Consistent marginals for the spin-(5/2, ½) XXZ chain with rhombic anisotropy

Each cell n ∈ ℤ has spins aₙ and bₙ of lengths 5/2 and ½ (ħ = 1), and

H = Σₙ [aˣₙbˣₙ + aʸₙbʸₙ + bˣₙaˣₙ₊₁ + bʸₙaʸₙ₊₁ + 2 (aᶻₙbᶻₙ + bᶻₙaᶻₙ₊₁) − [(aˣₙ)² − (aʸₙ)²]].

Bound the ground-state energy per cell, e, by requiring a cluster's density matrix to look translation invariant.

Gaps and percentages come from the printed, rounded numbers, unless stated otherwise.

On the consecutive sites b₁, a₂, b₂, a₃, b₃ (written b₁…b₃), sharing each term equally among its copies gives

K = (1/2) (aˣ₂bˣ₂ + aʸ₂bʸ₂ + aˣ₃bˣ₃ + aʸ₃bʸ₃ + bˣ₁aˣ₂ + bʸ₁aʸ₂ + bˣ₂aˣ₃ + bʸ₂aʸ₃) + aᶻ₂bᶻ₂ + aᶻ₃bᶻ₃ + bᶻ₁aᶻ₂ + bᶻ₂aᶻ₃ − (1/2) [(aˣ₂)² − (aʸ₂)² + (aˣ₃)² − (aʸ₃)²],

whose translates add up to H. The sectors of K begin at −8.529 for even parity of the number of steps down from all spins up and −8.529 for odd. So e ≥ −8.529 (bounds are verified and rounded outwards). Averaged over translations, the true state has the same reduced density matrix (marginal) on b₁a₂b₂ and b₂a₃b₃, and minimizing ⟨K⟩ under that condition raises the bound to −8.420. To see what matters, each row below requires one more operator to have the same mean on all its copies in the cluster. Each was picked for its gain and simplicity, from up to 13 tried at that step.

operator | copies' means in the previous optimal density matrix | e ≥ | part of the full gain so far | lost if only this row is dropped (from unrounded values)
aˣₙbˣₙ + aʸₙbʸₙ | −1.09, −1.24 | −8.496 | 30% | 47%
bˣₙaˣₙ₊₁ + bʸₙaʸₙ₊₁ | −1.26, −1.06 | −8.444 | 78% | 47%
aᶻₙbᶻₙ | −0.301, −0.380 | −8.437 | 84% | 14%
bᶻₙaᶻₙ₊₁ | −0.40, −0.29 | −8.422 | 98% | 14%

The multipliers of these conditions add terms that cancel between translates. Rounded, they give the certificate

K′ = 0.9 (aˣ₂bˣ₂ + aʸ₂bʸ₂) + 0.1 (aˣ₃bˣ₃ + aʸ₃bʸ₃) + 0.1 (bˣ₁aˣ₂ + bʸ₁aʸ₂) + 0.9 (bˣ₂aˣ₃ + bʸ₂aʸ₃) + 1.3 aᶻ₂bᶻ₂ + 0.7 aᶻ₃bᶻ₃ + 0.7 bᶻ₁aᶻ₂ + 1.3 bᶻ₂aᶻ₃ − 0.5 [(aˣ₂)² − (aʸ₂)²] − 0.5 [(aˣ₃)² − (aʸ₃)²].

The sectors of K′ begin at −8.423 for even parity and −8.423 for odd. So e ≥ −8.423. The last row's −8.422 uses the multipliers before rounding, and the full −8.420 uses all the conditions, in separate certificates.

Matrix-product states of bond dimension χ give e ≤ −8.384 (χ = 2) and −8.388 (χ = 4 to 32). The best product state found has −7.732, so the correlation energy is about 0.656. The table's three lower bounds impose no condition, equal means for the terms of H, and equal marginals. The gap from the third to −8.388 is given relative to the correlation energy.

best cluster tried of each length | states | no condition | terms of H | marginals | gap | time
a₁b₁a₂ | 72 | −8.627 | −8.627 | −8.627 | 36% | 0.04 s
a₁…b₂ | 144 | −8.679 | −8.484 | −8.477 | 14% | 0.1 s
b₁…b₃ | 288 | −8.529 | −8.422 | −8.420 | 4.9% | 0.7 s

Hence −8.420 ≤ e ≤ −8.388. The lower bound comes from the marginals on b₁…b₃, by a separate certificate that is not printed. On b₁…b₃, operators outside H close 6% of the gap left at −8.422.

uncertified mean | optimum on 5 spins | trial state
aˣₙbˣₙ + aʸₙbʸₙ | −1.132 | −1.172
bˣₙaˣₙ₊₁ + bʸₙaʸₙ₊₁ | −1.132 | −1.172
aᶻₙbᶻₙ | −0.318 | −0.275
bᶻₙaᶻₙ₊₁ | −0.318 | −0.275
(aˣₙ)² − (aʸₙ)² | 4.883 | 4.943

The optimum has entropy 1.00 bits on b₁…b₃ but 1.48 on b₁a₂b₂, a drop that no translation-invariant state can have.

With coefficient g on O = (aˣₙ)² − (aʸₙ)², equal marginals within b₁…b₃ and freshly optimized trial states with χ ≤ 16 give:

g | e ≥ | e ≤ | product state | gap | ⟨O⟩ at the optimum | in the trial state
−0.25 | −5.449 | −5.436 | −5.156 | 4.6% | 1.688 | 1.517
−0.5 | −6.146 | −6.023 | −5.611 | 30% | 3.807 | 3.427
−1 | −8.420 | −8.388 | −7.732 | 4.9% | 4.883 | 4.943
−1.5 | −10.915 | −10.898 | −10.372 | 3.2% | 5.064 | 5.079
−2 | −13.468 | −13.456 | −13.015 | 2.7% | 5.141 | 5.147